Ising model on the ruby lattice, with J₁, J₂, J₃, J₄, J₆ and h

The infinite ruby lattice has sites (−1,−1), (2,−1), (1,1), (3,1), (−1,2), (1,3), repeated with periods (5,0) and (0,5), with metric R² = x² + xy + y². Each site has a spin σ = ±1, and H = Σ J σᵢσⱼ − Σ h σᵢ, counting each pair once, with couplings labelled by symmetry class.

class | R² | example | pairs per site
1 | 3 | (2,−1) to (1,1) | 1
2 | 4 | (1,1) to (3,1) | 1
3 | 7 | (4,−1) to (1,1) | 1
4 | 9 | (−2,1) to (1,1) | 1
6 | 13 | (1,1) to (4,2) | 2

Bound the ground-state energy per site, E₀, for (J₁, J₂, J₃, J₄, J₆, h) = (3, −1, 1, 1, −1, 2), (5, 1, 3, −2, −1, 12) and (6, 5, 6, −6, 6, 54).

With spatial averages M = ⟨σ⟩ and C = ⟨σᵢσⱼ⟩, the energy per site is E = J₁C₁ + J₂C₂ + J₃C₃ + J₄C₄ + 2J₆C₆ − hM. An inequality that holds in every state of a small cluster can be averaged over all the cluster's symmetry images. That makes it a linear constraint on these moments in any configuration, periodic or not. Below, a, b, c, … are the values on a cluster's sites, in order, and brackets give the classes of their pairs. Each step adds a constraint that the last optimum violates, and minimizes E again. The steps were picked from a wider search, with the final certificate known.

For (3, −1, 1, 1, −1, 2), E = −2M + 3C₁ − C₂ + C₃ + C₄ − 2C₆. Term by term, E ≥ −10 at the moments (M, C₁, C₂, C₃, C₄, C₆) = (1, −1, 1, −1, −1, 1).
On the pair a (2,−1), b (1,1) [in class 1], L₁ = ⟨(1−a)(1−b)⟩ = 1 − 2M + C₁ ≥ 0. It was −2 at the last optimum; now linear programming gives E ≥ −8 at (0, −1, 1, −1, −1, 1).
On the triangle a (1,1), b (3,1), c (−1,2) [ac in class 1; ab in 2; bc in 6], ⟨(a−b+c)²⟩ = 3 + 2C₁ − 2C₂ − 2C₆ ≥ 1, as the sum is odd, so L₂ = 1 + C₁ − C₂ − C₆ ≥ 0. It was −2; now E ≥ −6 at (0, −1, −1, −1, −1, 1).
On (−2,1), (1,1), (−1,2) [ac, bc in 1; ab in 4], (a+b+c)² ≥ 1 gives L₃ = 1 + 2C₁ + C₄ ≥ 0. It was −2; now E ≥ −5 at (1/2, 0, 0, −1, −1, 1).
On (1,1), (4,2), (1,3) [ac in 2; bc in 3; ab in 6], (b+c−a)² ≥ 1 gives L₄ = 1 − C₂ + C₃ − C₆ ≥ 0. It was −1; now E ≥ −4 at (1/2, 0, 0, 0, −1, 1).
On (1,1), (4,2), (2,4) [bc in 2; ab, ac in 6], (b+c−a)² ≥ 1 gives L₅ = 1 + C₂ − 2C₆ ≥ 0. It was −1; now E ≥ −11/3 at (1/2, 0, 1/3, 0, −1, 2/3).
On (1,−2), (−2,1), (1,1) [all pairs in class 4], (a+b+c)² ≥ 1 gives L₆ = 1 + 3C₄ ≥ 0. It was −2; now E ≥ −32/9 at (1/3, −1/3, 1/9, −1/3, −1/3, 5/9).
On the rectangle a (2,−1), b (4,−1), c (1,1), d (3,1) [ac, bd in 1; ab, cd in 2; ad, bc in 3], ⟨(a+b+c+d−1)²⟩ = 5 − 8M + 4C₁ + 4C₂ + 4C₃ ≥ 1, so L₇ = 1 − 2M + C₁ + C₂ + C₃ ≥ 0. It was −2/9; now E ≥ −10/3 at (2/5, −1/5, 1/5, −1/5, −1/3, 3/5).
The certificate is E + 10/3 = 2L₂ + (1/3)L₆ + L₇, in which no term is negative. From above, a search of periodic cells suggests σ = −1 only at (−1,−1), (1,1), (8,1), (4,2), (2,4), (1,8), with periods (5,5), (−5,10) (18-site cell). Per cell 12 of 18, 6 of 18, 12 of 18, 12 of 18 and 12 of 36 pairs are antiparallel, and the moments are (1/3, −1/3, 1/3, −1/3, −1/3, 1/3), so E₀ = −10/3.
Relative to the ordering energy (a uniformly random configuration’s energy minus this one’s), 10/3, the gap went 200%, 140%, 80%, 50%, 20%, 10%, 6.7%, 0, and dropping one constraint reopens it to 20% (L₂), 10% (L₆) or 6.7% (L₇). The simpler choice of σ = −1 only where x ≡ 2, 4 mod 5 (6-site cell) has moments (0, −1, 1, −1, 1, −1), so the certificate's nonzero term is L₆ = 4, and it lies (1/3)·4 = 4/3 above the lower bound.

For (5, 1, 3, −2, −1, 12), E = −12M + 5C₁ + C₂ + 3C₃ − 2C₄ − 2C₆. With L₁ to L₇, E ≥ −53/5 at (1, 1, 1/5, −1/5, 1, 3/5).
On (4,−1), (1,1) [in class 3], L₈ = ⟨(1−a)(1−b)⟩ = 1 − 2M + C₃ ≥ 0. It was −6/5; now E ≥ −47/5 at (2/5, −1/5, 1/5, −1/5, 1, 3/5).
On (2,−1), (3,1), (−1,2) [ab in 3; ac in 4; bc in 6], (a+b−c)² ≥ 1 gives L₉ = 1 + C₃ − C₄ − C₆ ≥ 0. It was −4/5; now E ≥ −25/3 at (2/3, 1/3, −1/3, 1/3, 1, 1/3).
On (1,1), (3,1) [in class 2], L₁₀ = ⟨(1−a)(1−b)⟩ = 1 − 2M + C₂ ≥ 0. It was −2/3; now E ≥ −8 at (1/2, 0, 0, 0, 1, 0).
On a (2,−1), b (4,−1), c (1,1), d (3,1), e (−1,2), f (4,2), g (1,3), k (2,4), add these lines, whose means follow the arrows:
  −a − 3(b + f) − 5e − 6(c + d) − 7(g + k) → −38M
  3gk + 2(bd + ce) → 7C₁
  3(ab + fk) + 2(cd + cg + dg) → 12C₂
  3(eg + fg) + 2(ad + bc + dk) → 12C₃
  −3(ae + bf) → −6C₄
  2ck − (ag + bg) → 0, in class 6
  3ek − (af + be + bk) → 0, in a further class 7, with R² = 19
  ef − ak → 0, in a further class 8′, with R² = 25
Over 2⁸ states the least sum is −21, so L₁₁ = 21 − 38M + 7C₁ + 12C₂ + 12C₃ − 6C₄ ≥ 0. It was −4; now E ≥ −167/21 at (10/21, −1/21, 1/21, −1/21, 3/7, 11/21).
On the sites of L₁₁, add:
  −(a + b + c + e + f + g) − 2(d + k) → −10M
  bd + ce + df + gk → 4C₁
  2ab + fk → 3C₂
  2ad + bc + dk + eg + fg → 6C₃
  −bf − 2ae → −3C₄
  −(ag + bg + cf + de) → −4C₆
  ek − be → 0, in class 7
Over 2⁸ states the least sum is −8, so L₁₂ = 8 − 10M + 4C₁ + 3C₂ + 6C₃ − 3C₄ − 4C₆ ≥ 0. It was −10/21; now E ≥ −71/9 at (5/9, 1/9, 1/9, 1/9, 5/9, 5/9).
The certificate is E + 71/9 = (187/45)L₁ + (1/15)L₅ + (1/3)L₈ + (4/3)L₉ + (2/45)L₁₁ + (2/15)L₁₂. Take σ = −1 only at (−6,−6), (−3,−6), (2,−6), (−6,−3), (1,−2), (−2,1), (1,1), (8,1), (4,2), (−6,4), (1,6), (6,8), with periods (15,0), (0,15) (54-site cell). Per cell 24 of 54, 24 of 54, 24 of 54, 12 of 54 and 24 of 108 pairs are antiparallel, which matches the optimum, so E₀ = −71/9.
Relative to the ordering energy, 71/9, the gap went 34%, 19%, 5.6%, 1.4%, 0.80%, 0, and dropping one constraint reopens it to 41% (L₁), 1.4% (L₈), 6.6% (L₉), 1.4% (L₁₁) or 0.80% (L₁₂). Dropping just L₅ costs nothing. The simpler choice of σ = −1 only where 4x − y ≡ 1, 3, 6, 13 mod 15 (18-site cell) has moments (1/3, −1/3, 1/3, −1/3, 1, −1/3), so the certificate's nonzero terms are L₅ = 2 and L₁₂ = 2/3, and it lies (1/15)·2 + (2/15)·(2/3) = 2/9 above the lower bound.

For (6, 5, 6, −6, 6, 54), E = −54M + 6C₁ + 5C₂ + 6C₃ − 6C₄ + 12C₆. With L₁ to L₁₂, E ≥ −55 at (1, 1, 1, 1, 1, −1).
On (1,1), (4,2) [in class 6], L₁₃ = ⟨(1−a)(1−b)⟩ = 1 − 2M + C₆ ≥ 0. It was −2; now E ≥ −97/3 at (2/3, 1/3, 1/3, 1/3, 1, 1/3).
The certificate is E + 97/3 = (29/6)L₁ + 4L₈ + 3L₁₀ + (1/6)L₁₁ + 12L₁₃ + 5(1 − C₄). Take σ = −1 only where 4x − y ≡ 1, 13 mod 15 (18-site cell). Per cell 6 of 18, 6 of 18, 6 of 18, 0 of 18 and 12 of 36 pairs are antiparallel, which matches the optimum, so E₀ = −97/3.
Relative to the ordering energy, 97/3, the gap went 70%, 0, and dropping one constraint reopens it to 6.3% (L₁), 3.1% (L₁₀), 2.1% (L₁₁) or 70% (L₁₃). Dropping just L₈ costs nothing. For general couplings the multipliers are (10J₁ − 14J₂ − 14J₃ − 28J₆ + 7h)/24 on L₁, (h − 2J₁ − 2J₂ − 4J₆)/2 on L₈, (h − 2J₁ − 2J₃ − 4J₆)/2 on L₁₀, (2J₁ + 2J₂ + 2J₃ + 4J₆ − h)/24 on L₁₁, 2J₆ on L₁₃ and (h − 2J₁ − 2J₂ − 2J₃ − 4J₄ − 4J₆)/4 on (1 − C₄). Varying h alone, the proof holds for 48 ≤ h ≤ 58. Below 48 the structure is beaten by σ = −1 only where 4x − y ≡ 1, 3, 6, 13 mod 15 (18-site cell), with moments (1/3, −1/3, 1/3, −1/3, 1, −1/3). Above 58 it is beaten by σ = +1 everywhere, with moments (1, 1, 1, 1, 1, 1).

The searches whose results were kept took 0.8 s.